A Delsarte–Yudin test of the tensor product of simplices with 6 and 6 vertices with all antipodes as a ground state of 1/r² on S²⁴

N = 72 classical particles lie on the unit sphere in ℝ²⁵, and r is the chord between two. The energy E sums 1/r² over all 2556 pairs, and E₀ is its minimum. The candidate is the tensor products of unit vectors to the vertices of regular simplices of 6 and 6 points, together with their negatives.

Bounds are rounded outwards (lower ones down, upper ones up). Unlike other decimals, differences from a bound (also as percentages) use its printed value.

Inner products multiply. Changing a factor contributes −1/5 and −1/5 respectively, in 5 and 5 ways. The negatives repeat each count with the opposite sign.

With t = x·y = 1 − r²/2, a pair has f(t) = 1/(2 − 2t). The zonal polynomials of S²⁴ are P₁ = t, P₂ = (25t² − 1)/24, P₃ = (9t³ − t)/8, P₄ = (261t⁴ − 54t² + 1)/208, … Decimals are calculated from unrounded values, and then rounded.
t | partners n | f | P₂ | P₃ | P₄
−1 | 1 | 1/4 | 1 | −1 | 1
−1/5 | 10 | 5/12 | 0 | 2/125 | −29/8125
−1/25 | 25 | 25/52 | −1/25 | 77/15625 | 1717/390625
1/25 | 25 | 25/48 | −1/25 | −77/15625 | 1717/390625
1/5 | 10 | 5/8 | 0 | −2/125 | −29/8125
So E/N = ½ Σ n f = 7427/416. The candidate's structure factors S_k = 1 + Σ n P_k are S₁ = 0, S₂ = 0, S₃ = 0, S₄ = 436392/203125, so it's a 3-design. Any configuration's S_k are sums of squares, and for h = Σ c_k P_k,
2E/N = 72c₀ − h(1) + Σ n (f − h) + Σ_(k≥1) c_k S_k.
A bound needs h ≤ f and c₁, c₂, … ≥ 0.

In an ideal 3-design, the 71 partners would have Σt = −1, Σt² = 47/25, Σt³ = −1. Gauss quadrature puts them at the roots of 575t² + 300t − 11, that is at −0.5561, 0.0344, with weights 5.83, 65.17. Let h touch f nearby. The divided differences of f at −5/9, −5/9, 1/20, 1/20 are
order 0: 9/28, 9/28, 10/19, 10/19
order 1: 81/392, 45/133, 200/361
order 2: 405/1862, 900/2527
order 3: 4050/17689
Newton's products expand as
t + 5/9 = 5/9 + P₁
(t + 5/9)² = 706/2025 + (10/9) P₁ + (24/25) P₂
(t + 5/9)²(t − 1/20) = 547/20250 + (59/162) P₁ + (382/375) P₂ + (8/9) P₃
So h = 366687/707560 + (75241/141512) P₁ + (39096/88445) P₂ + (3600/17689) P₃. The slack f − h = (4050/17689)(t + 5/9)²(t − 1/20)²/(1 − t) is nonnegative on [−1, 1). Hence E₀/N ≥ (72c₀ − h(1))/2 = (72 × 366687/707560 − 451/266)/2, and
17.8089 ≤ E₀/N ≤ 17.8534.

These bounds differ by 0.0445, which is 6.3% of the 0.703 saved over random positions. Of the slack, 28.1% comes from t = −1, 17.0% from t = −1/5, 13.3% from t = −1/25, 0.2% from t = 1/25 and 41.4% from t = 1/5. The candidate is not a ground state: numerical descent reaches a verified E/N ≤ 17.8409, which is below the candidate's E/N by 0.0125, or 28% of the gap. So 17.8089 ≤ E₀/N ≤ 17.8409.

Lower degrees give 17.50 (degree 1, contacts at −0.014) and 17.73 (degree 2, contacts at −1, 0.013).